Ground-state bootstrap of an anharmonic well in a magnetic field

A spinless particle of unit mass and charge moves in ℝ², with ħ = 1, in a uniform field B = 2 across the plane. H = ½(p − A)² + V, with A = ½B(−y, x) and
  V = −(x² + y²) + (x² + y²)² + 0.5x²y² + 0.5x.
Bound the ground energy E₀ on both sides.

Bounds, including those on V and trial energies, are rounded outwards (lower ones down, upper ones up). Widths, growth factors and percentages come from the printed numbers, and keep two significant digits.

Expanded,
  H = 0.5p_x² + 0.5p_y² − xp_y + yp_x + x⁴ + 2.5x²y² + y⁴ − 0.5x² − 0.5y² + 0.5x.
Means are averaged over the symmetry y → −y with complex conjugation. The equations of motion are
  i[H, x] = p_x + y
  i[H, y] = p_y − x
  i[H, p_x] = p_y − 4x³ − 5xy² + x − 0.5
  i[H, p_y] = −p_x − 5x²y − 4y³ + y
and stationarity gives
  O = y: ⟨p_y⟩ − ⟨x⟩ = 0
  O = p_x: ⟨p_y⟩ − 4⟨x³⟩ − 5⟨xy²⟩ + ⟨x⟩ − 0.5 = 0
  O = xy: ⟨xp_y⟩ + ⟨yp_x⟩ − ⟨x²⟩ + ⟨y²⟩ = 0
  O = xp_x: ⟨p_x²⟩ + ⟨xp_y⟩ + ⟨yp_x⟩ − 4⟨x⁴⟩ − 5⟨x²y²⟩ + ⟨x²⟩ − 0.5⟨x⟩ = 0
  O = yp_y: ⟨p_y²⟩ − ⟨xp_y⟩ − ⟨yp_x⟩ − 5⟨x²y²⟩ − 4⟨y⁴⟩ + ⟨y²⟩ = 0
No operator lowers the ground energy, so ⟨O†[H, O]⟩ ≥ 0:
  O = x − iy: −⟨xp_y⟩ + ⟨yp_x⟩ + ⟨x²⟩ + ⟨y²⟩ + 1 ≥ 0
  O = p_x + ip_y: −⟨p_x²⟩ − ⟨p_y²⟩ + 4⟨x³p_y⟩ − 5⟨x²yp_x⟩ + 5⟨xy²p_y⟩ − 4⟨y³p_x⟩ − ⟨xp_y⟩ + ⟨yp_x⟩ + 0.5⟨p_y⟩ + 8.5⟨x²⟩ + 8.5⟨y²⟩ − 1 ≥ 0
  O = p_x − ip_y: ⟨p_x²⟩ + ⟨p_y²⟩ − 4⟨x³p_y⟩ + 5⟨x²yp_x⟩ − 5⟨xy²p_y⟩ + 4⟨y³p_x⟩ + ⟨xp_y⟩ − ⟨yp_x⟩ − 0.5⟨p_y⟩ + 8.5⟨x²⟩ + 8.5⟨y²⟩ − 1 ≥ 0
  O = p_x − ix: −⟨p_x²⟩ + ⟨xp_y⟩ − ⟨yp_x⟩ − 4⟨x⁴⟩ − 5⟨x²y²⟩ + 7⟨x²⟩ + 2.5⟨y²⟩ − 0.5⟨x⟩ ≥ 0
  O = p_y − iy: −⟨p_y²⟩ + ⟨xp_y⟩ − ⟨yp_x⟩ − 5⟨x²y²⟩ − 4⟨y⁴⟩ + 2.5⟨x²⟩ + 7⟨y²⟩ ≥ 0
Products of x and p are Weyl-ordered.

The lowest Landau level and V ≥ −0.631, which a sum of squares proves, give E₀ ≥ 0.369. With mixed moments, H equals 0.8 + v†Gv, where the positive pivots of G's Gaussian elimination show that it is a sum of squares:
  v = (p_y, ip_x, y², ixy, x², iy, x, 1), G = [0.5, −0.355, 0, 0.045, 0, −0.687, −0.5, 0; −0.355, 0.5, −0.17, 0, −0.17, 0.5, 0.669, 0.163; 0, −0.17, 1, −0.022, 0.992, −0.008, −0.002, −0.728; 0.045, 0, −0.022, 0.516, −0.022, 0.002, −0.004, 0.021; 0, −0.17, 0.992, −0.022, 1, −0.008, 0, −0.728; −0.687, 0.5, −0.008, 0.002, −0.008, 0.956, 0.702, 0.008; −0.5, 0.669, −0.002, −0.004, 0, 0.702, 0.956, 0.0575; 0, 0.163, −0.728, 0.021, −0.728, 0.008, 0.0575, 0.556], pivots ≈ 0.50, 0.25, 0.88, 0.51, 0.016, 0.0038, 0.0058, 0.017
So E₀ ≥ 0.8.

By themselves, squares O†O with O above weight 2 add nothing, since their leading terms can't cancel. They count in the rows that impose both ⟨O†O⟩ ≥ 0 and ⟨O†[H, O]⟩ ≥ 0. The weights are 1 for x and y and 2 for each momentum. The table has the least and greatest ⟨H⟩ that the constraints allow, for all O up to a weight, from exactly checked semidefinite duals. The width between them is relative to E₀ − min V ≈ 1.82.

constraints | free moments | lower | upper | width | seconds
squares only | 16 | 0.82 | none | — | 0.02
both, weight 2 | 13 | 0.82 | 1.68 | 0.47 | 0.04
both, weight 3 | 27 | 1.1785 | 1.250 | 0.039 | 0.1
both, weight 4 | 43 | 1.184412 | 1.18503 | 3.4×10⁻⁴ | 0.5
both, weight 5 | 70 | 1.18444823 | 1.1844499 | 9.2×10⁻⁷ | 2

A trial state with 46 oscillator states a mode gives E₀ ≤ 1.18444833. With constraints left out at weight 4, each bound's distance from the opposite end of the best interval, [1.18444823, 1.18444833], grows by the factor in brackets:

restriction | lower | upper
momenta appear in no product | 1.144 (×1100) | 1.67 (×830)
no product of two momenta | 1.18419 (×7.1) | 1.1857 (×2.2)
no O above weight 2 mixes variables | 1.167 (×480) | 1.233 (×83)
⟨O†[H, O]⟩ ≥ 0 only to weight 3, stationarity kept | 1.1797 (×130) | 1.248 (×110)
⟨O†O⟩ only to weight 3 | 1.1823 (×59) | 1.205 (×35)

With ⟨H⟩ at most the trial state's energy, the constraints bound other means, beside uncertified values.

mean of | certified at weight 4 | an optimum with squares only
L = xp_y − yp_x | [0.05028, 0.05058] | 0.016
x² + y² | [0.59250, 0.59279] | 0.73
x | [−0.22259, −0.22213] | −0.12
x² − y² | [0.03989, 0.04040] | −0.0042
(x² + y²)² | [0.62644, 0.62672] | 0.55

The trial states (x + iy)ᵐ exp(−(x² + y²)/4v) have energies
  m = 0: 0.25/v − v + 8.5v² ≤ 1.276 at v = 0.27
  m = 1: 0.5/v − 1 − 2v + 25.5v² ≤ 2.063 at v = 0.23
At B = 0, weight 4 and a trial state put the ground energy in [0.897279, 0.897338], so the diamagnetic shift is in [0.2871102, 0.2871694]. Keeping the zero-field state adds B²⟨x² + y²⟩/8 ≈ 0.3234, which is 13% above the shift's upper bound. In other fields, at weight 4:

B | E₀ | ⟨xp_y − yp_x⟩
1 | [0.9722, 0.9737] | [0.0202, 0.0214]
3 | [1.50210, 1.50234] | [0.1038, 0.1045]
4 | [1.888644, 1.888719] | [0.2035, 0.2040]